Stability against breakup of charges (+3, −1, −1, −2) of masses (1, 1, 1, 1) in a plane

Four point charges move in a continuous plane, with H = Σ pᵢ²/2mᵢ + Σᵢ<ⱼ qᵢqⱼ/rᵢⱼ and ħ = 1. Particles 1 to 4 have charges +3, −1, −1, −2 and masses 1, 1, 1, 1. E is the bottom of the spectrum, at zero total momentum, with identical particles symmetric in space. Labels such as 12 name groups of particles. Is there a bound state, and by how much?

All bounds are rounded outwards (lower ones down, upper ones up), with T and the required −V rounded up. Percentages come from the printed numbers and, except the first trial function's, are rounded down.

By the HVZ theorem the continuum starts at the lowest breakup into two fragments. A trial energy proves binding only against lower bounds on those. A fragment with no attraction counts as 0, and a pair with attraction −g/r and ν = 1/mᵢ + 1/mⱼ has −2g²/ν. Triples are bounded below by a verified local energy (Barta) or by their pairs. Upper bounds come from Gaussians or from their own breakups. Rounded outwards:
12, 13: g = 3, ν = 2, energy −9
14: g = 6, ν = 2, energy −36
123: [−15.179, −15.137], at least 68% below its pair 12
124, 134: [−38.027, −37.851], at least 5.1% below its pair 14

The breakups, up to symmetry, are:
fragments | their charges | energy
124 + 3 | 0, −1 | [−38.027, −37.851]
14 + 23 | +1, −2 | −36
123 + 4 | +1, −2 | [−15.179, −15.137]
12 + 34 | +2, −3 | −9
234 + 1 | −4, +3 | 0
The lowest is 124 + 3.

A first trial function is exp(−Σ aᵢⱼrᵢⱼ²), with a₁₂ = a₁₃ = 0.18, a₁₄ = 14 and the rest zero. Its kinetic energy is Σaν ≈ (2 × 0.18 × 2 + 14 × 2) ≈ 28.7. Each ⟨1/r⟩ is √(2π/Ω), where Ω is the pair's resistance in a network of conductances aᵢⱼ: Ω₁₂ = Ω₁₃ = 5.556, Ω₁₄ = 0.07143, Ω₂₃ = 11.11, Ω₂₄ = Ω₃₄ = 5.627. The potential energy is −6 × 1.063 − 6 × 9.379 + 0.7520 + 4 × 1.057 ≈ −57.7. The total, about −29.0, is 24% short of −38.027.

Sums of such Gaussians, symmetrized and with every aᵢⱼ locally optimized as a random search adds terms, under a growing cap on their widths, give in ball arithmetic the upper bounds U. Margins are relative, and rounded down.
Gaussians | U | margin below −38.027 | below −37.851 (no proof) | seconds
1 | −29.4 | −22.7% | −22.4% | 0.02
3 | −36.6 | −3.76% | −3.31% | 0.06
8 | −37.7 | −0.860% | −0.399% | 0.2
20 | −38.081 | 0.142% | 0.607% | 0.6
60 | −38.141 | 0.299% | 0.766% | 1.6
200 | −38.147 | 0.315% | 0.782% | 6.5

U first passes −38.027 with 20 Gaussians. The system is bound, by at least 0.120. A separate splitting of H into triples gives E ≥ −38.97, so the binding energy is at most 1.12.

In the last trial state (⟨1/r⟩ is rounded so as to raise the energy, and ⟨r⟩ is uncertified):
pairs | qᵢqⱼ | ⟨1/r⟩ | ⟨r⟩ | ⟨r⟩ of the pair alone
12, 13 | −3 | 2.6061 | 0.956 | 0.333
14 | −6 | 11.771 | 0.172 | 0.167
23 | +1 | 1.1284 | 1.48 | –
24, 34 | +2 | 2.2108 | 0.969 | –
Its potential energy is thus V ≤ −76.291, and its kinetic energy is found to be T ≤ 18.577/m₁ + 1.0054/m₂ + 1.0054/m₃ + 17.560/m₄. For other masses the same state, best dilated, gives E ≤ −V²/(4T). That proves binding if it's below each breakup whose fragments don't have opposite charges, since a 1/r tail binds any that do. For a fragment of three or more, lighter particles keep the lower bound, and ones f times as heavy at worst multiply it by f. For example:
change | T | E ≤ | those breakups ≥ | verdict
m₁ × 0.97 | 38.723 | −37.57 | −38.03 (124 + 3) | undecided
m₁ × 1.03 | 37.607 | −38.69 | −39.17 (124 + 3) | undecided
m₂ × 0.97 | 38.179 | −38.11 | −38.03 (124 + 3) | bound
m₂ × 1.03 | 38.119 | −38.17 | −39.17 (124 + 3) | undecided
m₄ × 0.97 | 38.691 | −37.60 | −38.03 (124 + 3) | undecided
m₄ × 1.03 | 37.637 | −38.66 | −39.17 (124 + 3) | undecided
m₂ and m₃ × 0.97 | 38.210 | −38.08 | −38.03 (124 + 3) | bound
m₂ and m₃ × 1.03 | 38.090 | −38.20 | −39.17 (124 + 3) | undecided
At the original masses it's enough that −V ≥ 76.175 > √(4 × 38.148 × 38.027). The repulsions add up to at most 9.972 and can only raise thresholds, so they could all be 1.1% stronger.